Free energy of the spin-½ XXZ model on the edge-decorated honeycomb lattice at T = 6

The infinite edge-decorated honeycomb lattice has sites A to E in each cell (x,y). The bonds are A–B, A–C, A–E(0,−1), B–D(−1,0), C–D, D–E and their translates, where a bare letter means cell 0. Each site has Pauli matrices X, Y, Z, and H is the sum of −XᵢXⱼ − YᵢYⱼ − 2 ZᵢZⱼ over bonds. Bound f = −T ln tr e^(−H/T) per site.

Bounds are rounded outwards (lower ones down, upper ones up). Gaps and their scale Δ come from the printed numbers, and Δ is rounded up.

Cover the lattice with copies of a tile of N sites. The product of their Gibbs states gives Nf ≤ −T ln tr e^(−H_tile/T) + ⟨cut bonds⟩ (Gibbs–Bogoliubov). For a lower bound, put bonds related by H's symmetries in one class, and divide each coupling in the tile by the share of its class that the tiles keep. H is then the mean of that tiling's symmetric images, and as f is concave in H, Nf is at least the scaled tile's free energy.

The tile 1 = A, 2 = B, 3 = C, 4 = D, 5 = E has these levels, with Sᶻ = ΣZᵢ/2.
Sᶻ = ±1/2: −4.596, −4.555, −2.272, −1.004, −0.773, 2.773, 3.726, 5.579, 6.555, 10.569
Sᶻ = ±3/2: on ↑↑↑↑↓, ↑↑↑↓↑, ↑↑↓↑↑, ↑↓↑↑↑, ↓↑↑↑↑, [−4, −2, 0, 0, 0; −2, 0, −2, 0, 0; 0, −2, 0, 0, −2; 0, 0, 0, −4, −2; 0, 0, −2, −2, 0] gives −1 − √17, −2 − 2√2, −2, −2 + 2√2, −1 + √17
Sᶻ = ±5/2: −8
With them unrounded, the trace is 2e^(4/3) + 2e^(0.85) + 2e^(0.80) + 2e^(0.77) + 2e^(0.76) + … ≈ 42.753, and the cut bonds average zero, so f ≤ −4.5065. Scaling 1–2, 1–3, 3–4, 4–5 by 3/2 makes the trace 2e^(2) + 2e^(1.28) + 2e^(1.21) + 2e^(1.15) + 2e^(1.14) + … ≈ 58.402, so f ≥ −4.8809.

These are the bounds from the most compact tiles found, with times that leave out that search.
N | bonds kept | f ≥ | f ≤ | time
5 | 4 of 6 | −4.8809 | −4.5065 | 0.01 s
10 | 9 of 12 | −4.8141 | −4.5483 | 0.1 s

Now order the sites by y, then x, then letter. Give each a shield, a few earlier sites, and let h be its bonds to earlier sites. By strong subadditivity, f is at least the mean over sites of ⟨h⟩ − T[S(site and shield) − S(shield)]. Each term alone is at least −T ln λmax(R), where R is e^(−h/T) traced over the site.
A has the earlier neighbour E(0,−1), and R = 2.152. Its shield then grows by D(−1,0), E(1,−1), E(−1,0), E(2,−1).
B has the earlier neighbours A, D(−1,0), and R has eigenvalues 2.000, 2.183, 2.535 (×2).
C has the earlier neighbour A, and R = 2.152. Its shield then grows by E(1,−1), E(−1,0), E(2,−1), E(−2,0).
D has the earlier neighbour C, and R = 2.152. Its shield then grows by E(1,−1), E(−1,0), E(2,−1), E(−2,0).
E has the earlier neighbour D, and R = 2.152. Its shield then grows by E(−1,0), E(2,−1), E(1,−1), E(−2,0).
So −(6/5) ln(2.152 × 2.535 × 2.152 × 2.152 × 2.152) gives f ≥ −4.80. The Markov entropy decomposition instead minimizes that mean over density matrices that agree wherever their images under H's symmetries overlap, with shields grown to k sites. Its gap to the best tiling's f ≤ −4.5483 is given relative to Δ = 0.527, the most that the best lower bound lets f lie below −T ln 2.
k | unknown averages | f ≥ | gap/Δ | time
1 | 4 | −4.7449 | 37% | 0.1 s
2 | 12 | −4.6859 | 26% | 0.1 s
3 | 51 | −4.6857 | 26% | 0.2 s
4 | 185 | −4.6856 | 26% | 0.5 s
5 | 652 | −4.6856 | 26% | 3 s

These are some uncertified averages in the density matrices that attain those bounds, with a dash where none of them holds the sites.
average | k = 1 | k = 2 | k = 5
⟨XX⟩ on A, B | 0.109 | 0.111 | 0.111
⟨ZZ⟩ on A, B | 0.343 | 0.297 | 0.296
⟨ZZ⟩ on A, D(−1,0) | 0.745 | 0.099 | 0.095
⟨ZZ⟩ on E(0,−1), D(−1,0) | – | 0.040 | 0.029
⟨ZZ⟩ on C, E(1,−1) | – | 0.042 | 0.009
⟨ZZ⟩ on A, E(1,−1) | – | 0.111 | 0.003
⟨ZZ⟩ on E, E(−1,0) | – | 0.035 | 0.002

For comparison, the high-temperature series −T ln 2 − (18/5)T⁻¹ + (12/5)T⁻² + (36/5)T⁻³ is no bound. It is set beside the bounds on f here.
T | k = 4 ≥ | tiles ≤ | series
24 | −16.782 | −16.744 | −16.781
12 | −8.601 | −8.528 | −8.597
6 | −4.686 | −4.548 | −4.659
3 | −2.987 | −2.740 | −2.746
3/2 | −2.444 | −2.040 | −0.240